A renormalized lower bound for a spin-½ chain with XZX and XX terms

Each site n ∈ ℤ has a spin ½, with Pauli matrices Xₙ, Yₙ, Zₙ, and

H = Σₙ [−XₙZₙ₊₁Xₙ₊₂ − XₙXₙ₊₁].

Bound the ground-state energy per site, e, by consistent marginals that a matrix-product tensor compresses.

Bounds are rounded outwards (lower ones down, upper ones up). Gaps come from the printed numbers.

Take the matrix-product state with A(↑) = [[10, 2], [−2, −8]] and A(↓) = [[−7, 4], [−4, −7]]. On the entries 11, 12, 22 of a symmetric M, its transfer map M → ΣAMAᵀ is [[149, −16, 20], [8, −51, −44], [20, 88, 113]], with leading eigenvalue 157.10. Contracting with the left and right fixed points [[0.728, 0.029], [0.029, 0.272]] and [[0.728, −0.029], [−0.029, 0.272]] (shown rounded) gives ⟨XₙZₙ₊₁Xₙ₊₂⟩ = 0.6317 and ⟨XₙXₙ₊₁⟩ = 0.6398, so e ≤ −1.2715. Bond dimension χ = 32 gives e ≤ −1.27323. The best product state found has −1.18519, which puts the correlation energy at about 0.08804. Gaps to −1.27323, in brackets below, are fractions of that.

Minimizing the energy over density matrices of a window whose left and right marginals agree gives e ≥ −1.334 on 3 sites (69%), −1.307 on 4 (38%), −1.295 on 5 (25%), −1.288 on 6 (17%), −1.284 on 7 (12%) and −1.2815 on 8 (9.4%), the last in 12 s.

Beyond six sites, keep only ω = (1⊗W⊗1)ρ(1⊗W⊗1)ᵀ, of side 4χ², where W sends the inner spins to the product of their matrices: ↑↑ → [[96, 4], [−4, 60]], ↑↓ → [[−78, 26], [46, 48]], ↓↑ → [[−78, −46], [−26, 48]], ↓↓ → [[33, −56], [56, 33]], and so on. If R and L multiply in one more spin's matrix on the right and on the left, the next length's ω′ ⪰ 0 has tr_right ω′ = (1⊗R)ω(1⊗R)ᵀ and tr_left ω′ = (L⊗1)ω(L⊗1)ᵀ. The state is also averaged over the rotation by π about z, which the six-site ρ must respect. The true state meets all these conditions whatever the tensor, so each entry below is a lower bound on e. A column ends when it stalls, closes the gap or reaches a preset length.

sites | side of ρ | the tensor above | a χ = 3 tensor with energy −1.27271 | a χ = 4 tensor with energy −1.27317
8 | 256 | −1.2815 (9.4%), 0.1 s | −1.2815 (9.4%), 0.3 s | −1.2815 (9.4%), 3 s
12 | 4096 | −1.2774 (4.7%), 0.2 s | −1.2769 (4.2%), 1 s | −1.2769 (4.2%), 13 s
16 | 65536 | −1.2762 (3.4%), 0.3 s | −1.2754 (2.5%), 2 s | −1.2753 (2.4%), 25 s
24 | 2²⁴ | −1.2757 (2.8%), 0.5 s | −1.27424 (1.1%), 3 s | −1.27416 (1.1%), 43 s
32 | 2³² | −1.2757 (2.8%), 0.7 s | −1.27390 (0.76%), 7 s | not run

Compression leaves a gap of 0.00067 at best in this table, 12 times smaller than the 0.00827 of eight full sites. A random χ = 2 tensor gives −1.2802 (7.9%) on 12 sites. Altogether −1.27390 ≤ e ≤ −1.27323. The lower bound comes from the table's entry for 32 sites and χ = 3, and the upper from the state with χ = 32, by separate certificates that are not printed.

uncertified mean | optimum on 32 sites, χ = 3 | a trial state of large χ
XₙZₙ₊₁Xₙ₊₂ | 0.6382 | 0.6369
XₙXₙ₊₁ | 0.6357 | 0.6364